Slowest relaxation of a stirred mixture of 4 species

N particles react by
A + B ⇌ A + D, k = 4 forward, 2 back
A + C ⇌ A + D, k = 2 forward, 1 back
A + D ⇌ C + D, k = 1 forward, 1 back
2B ⇌ 2C, k = 1 forward, 1 back
C + D ⇌ 2D, k = 2 forward, 1 back
at rates k·nn′/N, or k·n(n − 1)/N for like reactants. Bound the master equation's least nonzero decay rate Δ, over all compositions, as N → ∞.

All bounds are rounded outwards (lower ones down, upper ones up). The percentage width comes from the printed bounds.

Write dp/dt = −Hp/N. Detailed balance holds at A:B:C:D = 1:1:1:2, so H is similar to a sum of positive terms hᵢⱼ, one for each pair of particles. Two particles: H = [[4,0,−2,0,0], [0,2,−1,0,0], [−4,−2,4,−1,0], [0,0,−1,3,−2], [0,0,0,−2,2]] on AB,AC,AD,CD,DD; H = [[2,−2], [−2,2]] on BB,CC; and H = 0 on any other pair. So a pair term has norm at most 7.188.

Upper bounds. The fractions obey a′ = −ad + cd, b′ = −4ab + 2ad − 2b² + 2c², c′ = −2ac + 2ad + 2b² − 2c² − 3cd + d², d′ = 4ab + 2ac − 3ad + 2cd − d². Near an equilibrium, linear observables are eigenfunctions up to an error of order 1/√N, so each nonzero eigenvalue x of the linearized dynamics is at least Δ. Among the species present, its matrix is minus the Jacobian. For absent species it is instead minus the rate matrix of one such particle in that background, which counts as lost when a reaction leaves two of them. For example, by composition A:B:C:D,
1:0:0:0 has [[0,0,0,0], [0,4,0,−2], [0,0,2,−1], [0,−4,−2,4]], x(x³ − 10x² + 22x − 8) = 0, so Δ ≤ 0.4525.
0:1:1:0 has [[6,0,0,0], [0,4,−4,0], [0,−4,4,0], [0,0,0,3]]/2, x(2x − 3)(x − 3)(x − 4) = 0, so Δ ≤ 3/2.
1:1:1:2 has [[2,0,−2,0], [0,8,−4,−2], [−2,−4,12,−3], [0,−4,−6,5]]/5, x(25x³ − 135x² + 200x − 64) = 0, so Δ ≤ 0.4401.

Lower bounds. H² sums products of pair terms that coincide (≥ 0), share one particle (T) or are disjoint (R ≥ 0). If T + tR ≥ κH for n particles and some fixed t, averaging over the n-subsets of N particles gives T + tR(n − 3)/(N − 3) ≥ κH(N − 2)/(n − 2). For large N the left side is at most H², so Δ ≥ κ/(n − 2). For n = 3, κ is the least generalized eigenvalue away from the zero mode. On the classes of connected states on which H acts, leaving out repeated spectra:
the 15 states connected to AAB: κ = −2.625
BBB,BCC: H = [[6,−2], [−6,2]], T = [[24,−8], [−24,8]], κ = 4
That proves nothing.
For n = 4, t = 1, κ is the least generalized eigenvalue away from the zero mode. On the classes of connected states on which H acts:
the 29 states connected to AAAB: κ = −1.743
BBBB,BBCC,CCCC: H = [[12,−2,0], [−12,4,−12], [0,−2,12]], T + R = [[120,−24,24], [−144,48,−144], [24,−24,120]], (κ − 8)(κ − 12) = 0, κ = 8
BBBC,BCCC: H = [[6,−6], [−6,6]], T + R = [[48,−48], [−48,48]], κ = 8
That proves nothing.

Lower bounds on Δ as n grows. Knabe's version uses only the n-particle gap ε and the pair term's norm, and the other columns are κ/(n − 2):
n | largest matrix | gap ε of H ≥ | Knabe (ε − 7.188)/(n − 2) | t = 0 | t = 1 | t = 100 | seconds
3 | 15 | 0.4433 | none | fails (≈ −2.6) | fails (≈ −2.6) | fails (≈ −2.6) | 0.02
4 | 29 | 0.9799 | none | fails (≈ −1.2) | fails (≈ −0.87) | fails (≈ −0.38) | 0.02
5 | 49 | 1.318 | none | fails (≈ −0.65) | fails (≈ −0.36) | 0.300 | 0.03
7 | 111 | 2.078 | none | fails (≈ −0.23) | 0.0489 | 0.414 | 0.08
10 | 274 | 3.479 | none | 0.0135 | 0.251 | 0.4366 | 0.4

So 0.4366 ≤ Δ ≤ 0.4401, a width of 0.80% of the upper bound. A worst state (uncertified) at n = 10, t = 100 has mean composition 27:18:18:37%, against 20:20:20:40% for the best equilibrium above.